An electron in a layer with image forces and an electric field: local-energy bounds

In effective atomic units, H = −½ d²/dz² − 0.25/z + 20z acts in the 1D continuum region 0 < z < 1, with ψ = 0 on both walls. The 1/z term is the attraction to an image charge. The electric force is 20, towards the left wall. Bound E, the lowest level, from both sides.

Bounds, including intermediate ones, are rounded outwards (lower ones down, upper ones up). Gaps and shortfalls come from the printed numbers.

The term 20z is at least 0. Removing the wall at z = 1 lowers every level, to the Coulomb level n = 1, so E ≥ −0.25²/(2·1²) = −0.03125. A share 0.08 of the kinetic energy holds −0.25/z above its level n = 1, −0.03125/0.08. The other 0.92 sees the empty cavity, whose lowest level exceeds 4.934, so E ≥ 0.92·4.934 − 0.03125/0.08 ≥ 4.148. The tangent 0.25/z ≤ (3/32)/z² + 1/6 turns the empty cavity's Bessel order 1/2 into 1/4. That function's first positive zero exceeds 2.78, so E ≥ 2.78²/2 − 1/6 ≥ 3.697.

Put z = x and write ψ = f(x). On 0 < x < 1,
  Hf = [−2x f″ − (1 − 80x²)f]/(4x).
The boundary conditions are f(0) = 0 and f(1) = 0. If f > 0 inside, E lies between the extremes of the local energy e = Hf/f (Barta). For e to stay finite, f needs f″(0) = −½f′(0) and f″(1) = 0.

For f = a₀ + a₁x + a₂x² + a₃x³ + a₄x⁴ that means a₀ = 0, a₁ + 4a₂ = 0, a₀ + a₁ + a₂ + a₃ + a₄ = 0 and a₂ + 3a₃ + 6a₄ = 0, so f = 12x − 3x² − 19x³ + 10x⁴ = x(1 − x)(12 + 9x − 10x²). Then e = (231 + 970x + 720x² − 800x³)/(48 + 36x − 40x²), which is least at x = 0 and greatest at x = 1, so 4.8125 ≤ E ≤ 1121/44.

Degree 5 allows:
  f = x(1 − x)(4 + 3x − 10x² + 5x³) = 4x − x² − 13x³ + 15x⁴ − 5x⁵,
  f′ = 4 − 2x − 39x² + 60x³ − 25x⁴,
  f″ = −2 − 78x + 180x² − 100x³,
  4x·Hf = 157x² − 27x³ + 105x⁴ − 1035x⁵ + 1200x⁶ − 400x⁷,
  e = (157 + 130x + 235x² − 800x³ + 400x⁴)/(16 + 12x − 40x² + 20x³).
Expand both polynomials in x^j(1 − x)^(4 − j):
j | numerator | denominator | ratio
0 | 157 | 16 | 9.81
1 | 758 | 76 | 9.97
2 | 1567 | 92 | 17.03
3 | 688 | 40 | 17.20
4 | 122 | 8 | 15.25
The denominators are positive, so f has no other zero and e is a weighted mean of the ratios. Rows 0 and 3 prove 9.81 ≤ E ≤ 17.20.

Degree 10 does better:
  f = x(1 − x)(40 + 30x − 147x² + 12x³ + 271x⁴ − 309x⁵ + 132x⁶ − 12x⁷ − 4x⁸) = 40x − 10x² − 177x³ + 159x⁴ + 259x⁵ − 580x⁶ + 441x⁷ − 144x⁸ + 8x⁹ + 4x¹⁰,
  f′ = 40 − 20x − 531x² + 636x³ + 1295x⁴ − 3480x⁵ + 3087x⁶ − 1152x⁷ + 72x⁸ + 40x⁹,
  f″ = −20 − 1062x + 1908x² + 5180x³ − 17400x⁴ + 18522x⁵ − 8064x⁶ + 576x⁷ + 360x⁸,
  4x·Hf = 2134x² − 439x³ − 11319x⁴ + 20381x⁵ − 23744x⁶ + 36407x⁷ − 47408x⁸ + 34552x⁹ − 11524x¹⁰ + 640x¹¹ + 320x¹²,
  e = (2134 + 1695x − 9624x² + 10757x³ − 12987x⁴ + 23420x⁵ − 23988x⁶ + 10564x⁷ − 960x⁸ − 320x⁹)/(160 + 120x − 588x² + 48x³ + 1084x⁴ − 1236x⁵ + 528x⁶ − 48x⁷ − 16x⁸).
Expand both polynomials in x^j(1 − x)^(9 − j):
j | numerator | denominator | ratio
0 | 2134 | 160 | 13.338
1 | 20901 | 1560 | 13.398
2 | 80760 | 6132 | 13.170
3 | 170105 | 12732 | 13.360
4 | 213255 | 15904 | 13.409
5 | 170534 | 12884 | 13.236
6 | 92298 | 6964 | 13.254
7 | 32785 | 2452 | 13.371
8 | 6889 | 520 | 13.248
9 | 691 | 52 | 13.288
Rows 2 and 4 prove 13.170 ≤ E ≤ 13.409. Subdivision sharpens that to 13.281 ≤ E ≤ 13.347, with e least near x = 0.96.

The next level is Δ ≈ 15.9 higher. Polynomials fitted to flatten e about a numerical solution's energy, checked exactly, give:
degree | lower | upper | gap/Δ | seconds
6 | 12.7 | 14.3 | 0.10 | 0.009
8 | 13.22 | 13.39 | 0.011 | 0.01
10 | 13.304 | 13.318 | 8.8e-4 | 0.02
12 | 13.31068 | 13.31090 | 1.4e-5 | 0.02
15 | 13.31079180 | 13.31079279 | 6.2e-8 | 0.02

At E ≈ 13.31 the eigenfunction's series begins x − 0.25x² − 4.42x³ + 4.07x⁴ + 5.28x⁵, and f/40 begins x − 0.25x² − 4.43x³ + 3.98x⁴ + 6.48x⁵. The printed f of degree 10 has ⟨z⟩ ≈ 0.4093, against 0.4094 for the eigenfunction (both uncertified). Its bounds are 0.0042 Δ apart, while its mean energy is only 1.1e-7 Δ above E (from unrounded values). The comparison bounds fall short of the best upper bound by 0.84 Δ (free atom), 0.58 Δ (shared kinetic energy) and 0.60 Δ (inverse-square tangent).

The lowest level of H + gz is concave in g, with slope ⟨z⟩. Local-energy bounds put it above 13.351717 at g = 0.1, above 13.269830 at g = −0.1 and below 13.310793 at g = 0. The two chords give 0.40924 ≤ ⟨z⟩ ≤ 0.40963.